Stability against breakup of charges (−2, −1, +2, +2) of masses (10, 5, 1, 1) in a plane

Four point charges move in a continuous plane, with H = Σ pᵢ²/2mᵢ + Σᵢ<ⱼ qᵢqⱼ/rᵢⱼ and ħ = 1. Particles 1 to 4 have charges −2, −1, +2, +2 and masses 10, 5, 1, 1. E is the bottom of the spectrum, at zero total momentum, with identical particles symmetric in space. Labels such as 13 name groups of particles. Is there a bound state, and by how much?

All bounds are rounded outwards (lower ones down, upper ones up), with T and the required −V rounded up. Percentages come from the printed numbers and, except the first trial function's, are rounded down.

By the HVZ theorem the continuum starts at the lowest breakup into two fragments. A trial energy proves binding only against lower bounds on those. A fragment with no attraction counts as 0, and a pair with attraction −g/r and ν = 1/mᵢ + 1/mⱼ has −2g²/ν. Triples are bounded below by a verified local energy (Barta) or by their pairs. Upper bounds come from Gaussians or from their own breakups. Rounded outwards:
13, 14: g = 4, ν = 1.1, energy [−29.091, −29.090]
23, 24: g = 2, ν = 1.2, energy [−6.667, −6.666]
123, 124: [−29.446, −29.171], at least 0.27% below its pair 13
134: [−32.681, −32.473], at least 11% below its pair 13
234: [−6.684, −6.666], not shown to be below its pair 23

The breakups, up to symmetry, are:
fragments | their charges | energy
13 + 24 | 0, +1 | [−35.758, −35.756]
134 + 2 | +2, −1 | [−32.681, −32.473]
123 + 4 | −1, +2 | [−29.446, −29.171]
234 + 1 | +3, −2 | [−6.684, −6.666]
12 + 34 | −3, +4 | 0
The lowest is 13 + 24.

A first trial function is exp(−Σ aᵢⱼrᵢⱼ²), with a₁₃ = a₁₄ = 8.9, a₂₃ = a₂₄ = 2.0 and the rest zero. Its kinetic energy is Σaν ≈ (2 × 8.9 × 1.1 + 2 × 2.0 × 1.2) ≈ 24.4. Each ⟨1/r⟩ is √(2π/Ω), where Ω is the pair's resistance in a network of conductances aᵢⱼ: Ω₁₂ = 0.3062, Ω₁₃ = Ω₁₄ = 0.1021, Ω₂₃ = Ω₂₄ = 0.2959, Ω₃₄ = 0.1835. The potential energy is 2 × 4.530 − 8 × 7.845 − 4 × 4.608 + 4 × 5.852 ≈ −48.7. The total, about −24.3, is 32% short of −35.758.

Sums of such Gaussians, symmetrized and with every aᵢⱼ locally optimized as a random search adds terms, under a growing cap on their widths, give in ball arithmetic the upper bounds U. Margins are relative, and rounded down.
Gaussians | U | margin below −35.758 | seconds
1 | −31.5 | −12.0% | 0.03
3 | −37.7 | 5.43% | 0.1
8 | −40.5 | 13.2% | 0.4
20 | −41.328 | 15.5% | 1.5
60 | −41.469 | 15.9% | 4.2
200 | −41.480 | 16.0% | 15

U first passes −35.758 with three Gaussians. The system is bound, by at least 5.72. A separate splitting of H into triples gives E ≥ −50.18, so the binding energy is at most 14.5.

In the last trial state (⟨1/r⟩ is rounded so as to raise the energy, and ⟨r⟩ is uncertified):
pairs | qᵢqⱼ | ⟨1/r⟩ | ⟨r⟩ | ⟨r⟩ of the pair alone
12 | +2 | 5.5495 | 0.254 | –
13, 14 | −4 | 11.022 | 0.198 | 0.138
23, 24 | −2 | 6.6005 | 0.272 | 0.300
34 | +4 | 5.1301 | 0.307 | –
Its potential energy is thus V ≤ −82.958, and its kinetic energy is found to be T ≤ 35.764/m₁ + 10.656/m₂ + 17.887/m₃ + 17.887/m₄. For other masses the same state, best dilated, gives E ≤ −V²/(4T). That proves binding if it's below each breakup whose fragments don't have opposite charges, since a 1/r tail binds any that do. For example:
change | T | E ≤ | those breakups ≥ | verdict
m₁ × 0.8 | 42.376 | −40.60 | −35.12 (13 + 24) | bound
m₁ × 1.25 | 40.767 | −42.20 | −36.30 (13 + 24) | bound
m₂ × 0.8 | 42.015 | −40.94 | −35.50 (13 + 24) | bound
m₂ × 1.25 | 41.056 | −41.90 | −35.99 (13 + 24) | bound
m₃ × 0.8 | 45.954 | −37.43 | −34.61 (14 + 23) | bound
m₃ × 1.25 | 37.905 | −45.38 | −42.23 (13 + 24) | bound
m₃ and m₄ × 0.8 | 50.426 | −34.11 | −29.23 (13 + 24) | bound
m₃ and m₄ × 1.25 | 34.327 | −50.12 | −43.56 (13 + 24) | bound
At the original masses it's enough that −V ≥ 77.028 > √(4 × 41.482 × 35.758). The repulsions add up to at most 31.62 and can only raise thresholds, so they could all be 18% stronger.